Inner projections for two anyons with statistics parameter 1/3 in a trap, with van der Waals repulsion

Two anyons in a plane gain the phase exp(iπα), α = 1/3, on exchange, and their wavefunction vanishes at contact. They have H = ½(p₁² + p₂² + r₁² + r₂²) + V in oscillator units, with V = 100/r⁶ at distance r. E is the lowest level with relative angular momentum 2 + α and an unexcited centre of mass.

Bounds are rounded outwards (lower ones down, upper ones up). Gaps come from the printed numbers.

Write the state as f(r) times the free r^(7/3) exp(−r²/4). On f, H = 13/3 + K + V, and means ⟨…⟩ have the weight r^(17/3) exp(−r²/2). Here Krᵏ = k rᵏ − k(k + 14/3) rᵏ⁻², so Kr = −(17/3)/r + r and Kr² = −40/3 + 2r². Its levels are 0, 2, 4, … ⟨Krᵏ⟩ = 0 and ⟨r⟩ = μ = √2 Γ(23/6)/Γ(10/3) ≈ 2.487298 give ⟨r⁻¹⟩ = (3/17)μ, ⟨r²⟩ = 20/3, ⟨r³⟩ = (23/3)μ, ⟨r⁴⟩ = 520/9, ⟨r⁵⟩ = (667/9)μ, ⟨r⁶⟩ = 16640/27, ⟨r⁷⟩ = (23345/27)μ, ⟨r⁸⟩ = 632320/81, ⟨r⁹⟩ = (957145/81)μ and ⟨r¹⁰⟩ = 27822080/243.

Schwarz's inequality gives V ≥ |g⟩⟨g|/⟨g²/V⟩ for any g. Choosing g = (K − ε)f makes this weaker repulsion solvable: it lifts as many of K's levels above ε as the quadratic form G = ⟨fg⟩ + ⟨g²/V⟩ has negative directions. Try f = 1, with Kf = 0 and 1/V = r⁶/100:
⟨r⁶f²⟩ = ⟨r⁶⟩ = 16640/27.
So G = (832/135)ε² − ε, negative from 0 to 0.162. Hence E − 13/3 ≥ 0.162.

At ε = 0.725, one level must be lifted:
f = 1 − r + 0.058r²
g ≈ 5.66667/r − 1.49833 − 0.275r + 0.07395r² (used unrounded)
⟨fg⟩ ≈ ⟨5.6666667/r − 7.165 + 1.552r + 0.26204667r² − 0.0899r³ + 0.0042891r⁴⟩ ≈ −0.536951
⟨g²/V⟩ ≈ ⟨0.32111111r⁴ − 0.16981111r⁵ − 0.0087166389r⁶ + 0.016621833r⁷ − 0.001459785r⁸ − 0.000406725r⁹ + 0.000054686025r¹⁰⟩ ≈ 0.536767.
G ≈ −0.000184 < 0, so E − 13/3 ≥ 0.725. Bazley's projection on 1, 2, 4, 8 and 16 of K's eigenfunctions gives 0.162, 0.381, 0.667, 0.7431 and 0.7457.

Building f from the first n of 1, r, r², …, with Rayleigh–Ritz in the same, encloses E − 13/3. Gaps are relative to V's shift of this level, about 0.748.
n | lower | upper | gap | time
2 | 0.59 | 1.08 | 66% | 8 ms
3 | 0.725 | 0.823 | 13% | 10 ms
4 | 0.732 | 0.766 | 4.5% | 10 ms
6 | 0.740 | 0.758 | 2.4% | 20 ms
8 | 0.7469 | 0.7498 | 0.39% | 30 ms
12 | 0.74776 | 0.74816 | 0.053% | 60 ms
16 | 0.747884 | 0.747970 | 0.011% | 0.11 s
24 | 0.7479316 | 0.7479361 | 0.00060% | 0.25 s
So 5.0812649 ≤ E ≤ 5.0812695.